LiHe⁴⁺ at a bond length of 0.8, 4dπ state: a lower bound for an excited state, by cutting at its nodes

An electron moves around two fixed nuclei on the z axis: A, of charge 3, at z = −0.4, and B, of charge 2, at z = 0.4. Its distances are a from A and b from B. In atomic units, without the constant Coulomb energy between A and B,
  H = −∇²/2 + V, with V = −3/a − 2/b.
Use the prolate spheroidal coordinates λ = 5(a + b)/4 and μ = 5(a − b)/4, and let p = λ² − μ², so that λ ≥ 1, −1 ≤ μ ≤ 1 and V = 5μ/(2p) − 25λ/(2p). The eigenfunctions with angular momentum 1 about the axis can be taken to be (x + iy) times a function of λ times a function of μ. E is the energy of the one with one node in λ and one node in μ, named here by its united-atom limit. Numerically, E ≈ −0.791287 (computed). The task is to prove E ≥ −0.7918 without a basis set.

With the factor x + iy taken out, 0.32p(H + 0.7918) acts as the sum of
  L = −(λ² − 1)∂²/∂λ² − 4λ∂/∂λ + 0.253376λ² − 4λ and
  M = −(1 − μ²)∂²/∂μ² + 4μ∂/∂μ + 0.8μ − 0.253376μ².
Let F be L's eigenvalue with one node, and G be M's with one node. If −0.7918 is replaced by a higher energy, F + G falls, because p > 0, and it vanishes at E. So the claim is that F + G ≥ 0. Numerically F ≈ −3.89293 and G ≈ 3.89948, so the two lower bounds can afford to lose 0.00655 between them.

To bound an eigenvalue with n nodes, cut the range at any n points. Vanishing there is n conditions, so by the min–max principle the eigenvalue is at least the lowest of the pieces' own lowest eigenvalues, for functions that vanish at the cuts. Nothing is lost if the cuts are at the true nodes. By Barta's inequality, a piece's lowest eigenvalue is at least the infimum of w = Lφ/φ, or Mφ/φ, for any smooth φ that is positive inside it. Take φ to be exp(−S) times a factor that vanishes at the cuts, with separate coefficients in S on each piece. Each round works on one variable, and first tries moving its cuts, if any are free to move. If there are none, or that wins back too little of the loss, it adds a term instead. The terms to try are drawn at random from a short list, with some constants sized from the computed mean of λ on its outermost piece. They are judged by the total over the pieces, since moving the cuts can share out a gain. Optimized values are only computed. The losses come from the printed numbers, as does the final percentage, which is rounded up.

A hydrogen-like 4d orbital with this energy has its radial node at r ≈ 2.38. At that distance from the axis in the midplane, λ = √(1 + 6.25r²), so first cut at λ = 6.
On 1 ≤ λ ≤ 6, with φ = (6 − λ) exp(−αλ),
  w = −α²(λ² − 1) + (4α − 4)λ + 0.253376λ² − 2α(λ² − 1)/(6 − λ) + 4λ/(6 − λ).
The best choice is α ≈ 0.232, for which inf w ≈ −4.74.
On λ ≥ 6, with φ = (λ − 6) exp(−αλ),
  w = −α²(λ² − 1) + (4α − 4)λ + 0.253376λ² + 2α(λ² − 1)/(λ − 6) − 4λ/(λ − 6).
The best choice is α ≈ 0.412, for which inf w ≈ −4.63.

First cut μ at the node of the united atom's spherical harmonic, μ = 0.
On −1 ≤ μ ≤ 0, with φ = −μ exp(−αμ),
  w = 2α(1 − μ²)/μ + 4 − α²(1 − μ²) + (0.8 − 4α)μ − 0.253376μ².
The best choice is α ≈ 0.000, for which inf w ≈ 2.95.
On 0 ≤ μ ≤ 1, with φ = μ exp(−αμ),
  w = 2α(1 − μ²)/μ + 4 − α²(1 − μ²) + (0.8 − 4α)μ − 0.253376μ².
The best choice is α ≈ 0.042, for which inf w ≈ 4.38.

Round 1. The bounds lose 0.85 on F and 0.95 on G, so work on G. The lowest piece is −1 ≤ μ ≤ 0. A piece's level rises as it shrinks, so adjust the cut numerically, towards equal bounds. Rounded, the new cut is at μ = −0.066, and inf w on the pieces is 3.760 and 3.769.

Round 2. The bounds lose 0.85 on F and 0.14 on G, so work on F. An attempt to move the cut gains little. The piece whose bound is furthest below its own computed level is λ ≥ 6, where the best S is about 0.412λ, for which w is 10.94, −3.59, −4.37, 6.83 and 72.92 at λ = 6.3, 8.2, 12, 21.3 and 39.8. Try another term in S:
  term | inf w on each piece
  λ² | −4.319, −4.634
  ln(10 + λ) | −4.236, −4.152
  ln(1 + λ) | −4.045, −3.768
On the unbounded piece, λ² or λ³ would send w to −∞, so neither is ever used there, and the last entry in such a row is just the old bound.
Keep ln(1 + λ), which has the highest total, so that S = αλ + β ln(1 + λ).

Round 3. The bounds lose 0.15 on F and 0.14 on G, so work on F. The lowest piece is 1 ≤ λ ≤ 6. A piece's level rises as it shrinks, so adjust the cut numerically, towards equal bounds. Rounded, the new cut is at λ = 5.93, and inf w on the pieces is −3.958 and −3.945.

Round 4. The bounds lose 0.065 on F and 0.14 on G, so work on G. An attempt to move the cut gains little. The piece whose bound is furthest below its own computed level is −0.066 ≤ μ ≤ 1, where the best S is about 0.1326μ, for which w is 4.00, 3.99, 3.94, 3.89 and 3.81 at μ = 0, 0.2, 0.5, 0.7 and 0.9. Try another term in S:
  term | inf w on each piece
  μ³ | 3.8728, 3.8902
  ln(2 + μ) | 3.8779, 3.9042
  μ⁶ | 3.8432, 3.8563
  1/(2 − μ) | 3.8825, 3.8947
Keep ln(2 + μ), which has the highest total, so that S = αμ + β ln(2 + μ).

Round 5. The bounds lose 0.065 on F and 0.022 on G, so work on F. An attempt to move the cut gains little. The piece whose bound is furthest below its own computed level is 1 ≤ λ ≤ 5.93, where the best S is about 0.53328λ − 1.29 ln(1 + λ), for which w is −3.549, −3.931, −3.933, −3.844 and −3.743 at λ = 1.2, 2.3, 3.5, 4.5 and 5.5. Try another term in S:
  term | inf w on each piece
  λ³ | −3.9169, −3.9449
  ln(10 + λ) | −3.9086, −3.8895
  1/(1 + λ) | −3.8989, −3.8871
  λ² | −3.9125, −3.9449
Keep 1/(1 + λ), which has the highest total, so that S = αλ + β ln(1 + λ) + γ/(1 + λ).

Round 6. The bounds lose 0.0060 on F and 0.022 on G, so work on G. The lowest piece is −1 ≤ μ ≤ −0.066. A piece's level rises as it shrinks, so adjust the cut numerically, towards equal bounds. Rounded, the new cut is at μ = −0.0677, and inf w on the pieces is 3.8929 and 3.8926.

Round 7. The bounds lose 0.0060 on F and 0.0069 on G, so work on G. An attempt to move the cut gains little. The piece whose bound is furthest below its own computed level is −1 ≤ μ ≤ −0.0677, where the best S is about 0.09462μ + 0.08 ln(2 + μ), for which w is 3.9356, 3.8929, 3.9025, 3.9195 and 3.9343 at μ = −1, −0.7, −0.5, −0.3 and −0.1. Try another term in S:
  term | inf w on each piece
  ln(2 − μ) | 3.90083, 3.89739
  μ⁴ | 3.90090, 3.89723
  μ⁶ | 3.89823, 3.89633
  μ² | 3.90115, 3.89797
Keep μ², which has the highest total, so that S = αμ + β ln(2 + μ) + γμ².

Round 8. The bounds lose 0.0060 on F and 0.0015 on G, so work on F. The lowest piece is 1 ≤ λ ≤ 5.93. A piece's level rises as it shrinks, so adjust the cut numerically, towards equal bounds. Rounded, the new cut is at λ = 5.927, and inf w on the pieces is −3.89541 and −3.89554.

The bounds are now about −3.89554 and 3.89797, whose sum is safely positive. So it is enough to prove F ≥ −3.897 and G ≥ 3.897. On each piece, try subsets of the terms, and keep the fewest that leave room for rounding. Round their coefficients one at a time, optimizing the rest again. With these rounded coefficients, each piece's inequality is one for a polynomial on an interval, and is proved by Bernstein subdivision:
  1 ≤ λ ≤ 5.927: φ = (5.927 − λ) exp(−S) with S = 0.489λ − 0.82 ln(1 + λ) + 1.2/(1 + λ) gives w ≥ −3.897
  λ ≥ 5.927: φ = (λ − 5.927) exp(−S) with S = 0.503λ − 0.962 ln(1 + λ) + 0.8/(1 + λ) gives w ≥ −3.897
  −1 ≤ μ ≤ −0.0677: φ = (−0.0677 − μ) exp(−S) with S = 0.1338μ − 0.016μ² gives w ≥ 3.897
  −0.0677 ≤ μ ≤ 1: φ = (0.0677 + μ) exp(−S) with S = 0.134μ − 0.0177μ² gives w ≥ 3.897
Hence F + G ≥ 0, and E ≥ −0.7918, which is within 0.065% of the computed E.